An electron in an orthorhombic nanocrystal with 8 facets

In nm, the crystal is cut out by y ≤ 2, z ≤ 3 and x + z ≤ 4, with their images under all sign changes. Bound the lowest eigenvalue λ of the continuum −∇² with hard walls, and the confinement energy 38.1λ/m meV for an effective mass of m = 0.1 electron masses.

Bounds are rounded outwards (lower ones down, upper ones up). Gaps, percentages and energies in meV come from the printed bounds.

facet | copies | corners | area | distance from (0, 0, 0) | copies×area/distance
y = 2 | 2 | (−1, 2, −3), (−4, 2, 0), (−1, 2, 3), (1, 2, 3), (4, 2, 0), (1, 2, −3) | 30 | 2 | 30
z = 3 | 2 | (−1, −2, 3), (1, −2, 3), (1, 2, 3), (−1, 2, 3) | 8 | 3 | 16/3
x + z = 4 | 4 | (4, −2, 0), (4, 2, 0), (1, 2, 3), (1, −2, 3) | 12√2 | 2√2 | 24

The volume is 40 + 16 + 64 = 120, and a ball of that volume has a lower level (Faber–Krahn), so λ ≥ 1.054. A trial state that is constant on scaled copies of the surface gives λ ≤ π²Σ(area/distance)/(3×volume) ≈ π²×59.333/(3×120.00), at most 1.627.

The section at height z or −z has the area S = 32 − 8z for 0 ≤ z ≤ 3. By Faber–Krahn in the plane it costs at least V = (2.4048255…)²π/S, so the lowest level of −f″ + Vf is a lower bound. With each slab's least V, integrate −f″ + Vf = 1f downwards from f(3) = 0:

down to z | largest S | V ≥ | −f′/f
2.8 | 9.600 | 1.89 | 5.06
2.6 | 11.20 | 1.62 | 2.59
2.4 | 12.80 | 1.41 | 1.76
2.2 | 14.40 | 1.26 | 1.34
2 | 16.00 | 1.13 | 1.08
1.8 | 17.60 | 1.03 | 0.892
1.6 | 19.20 | 0.946 | 0.748
1.4 | 20.80 | 0.873 | 0.628
1.2 | 22.40 | 0.811 | 0.524
1 | 24.00 | 0.757 | 0.430
0.8 | 25.60 | 0.709 | 0.342
0.6 | 27.20 | 0.667 | 0.258
0.4 | 28.80 | 0.630 | 0.174
0.2 | 30.40 | 0.597 | 0.090
0 | 32.00 | 0.567 | 0.0030

With no node and f still growing at the middle, λ ≥ 1. Among states even under x → −x, y → −y and z → −z, Liu's Crouzeix–Raviart bound (9742 faces) puts the first two levels above 1.18 and 2.82. Given the second, Lehmann–Goerisch turns each Ritz upper bound into a lower one, here with polynomials on 60 tetrahedra:

degree | functions | lower | upper | gap/upper | time
2 | 85 | 1.245 | 1.264 | 1.5% | 10 ms
3 | 279 | 1.25343 | 1.25396 | 0.042% | 30 ms
4 | 654 | 1.253645 | 1.253722 | 0.0061% | 60 ms
6 | 2187 | 1.253681 | 1.253692 | 0.00088% | 0.4 s

With 1.253681 ≤ λ ≤ 1.253692, the energy is 477.652 to 477.657 meV, of which Faber–Krahn proves 84% and the slices 80%. The lowest level that is odd under x → −x lies in [2.15987, 2.15999], by the same method, so it is 345.25 to 345.31 meV higher. The lowest level that is odd under y → −y lies in [3.10396, 3.10433], by the same method, so it is 704.95 to 705.10 meV higher. The lowest level that is odd under z → −z lies in [2.28209, 2.28263], by the same method, so it is 391.81 to 392.03 meV higher.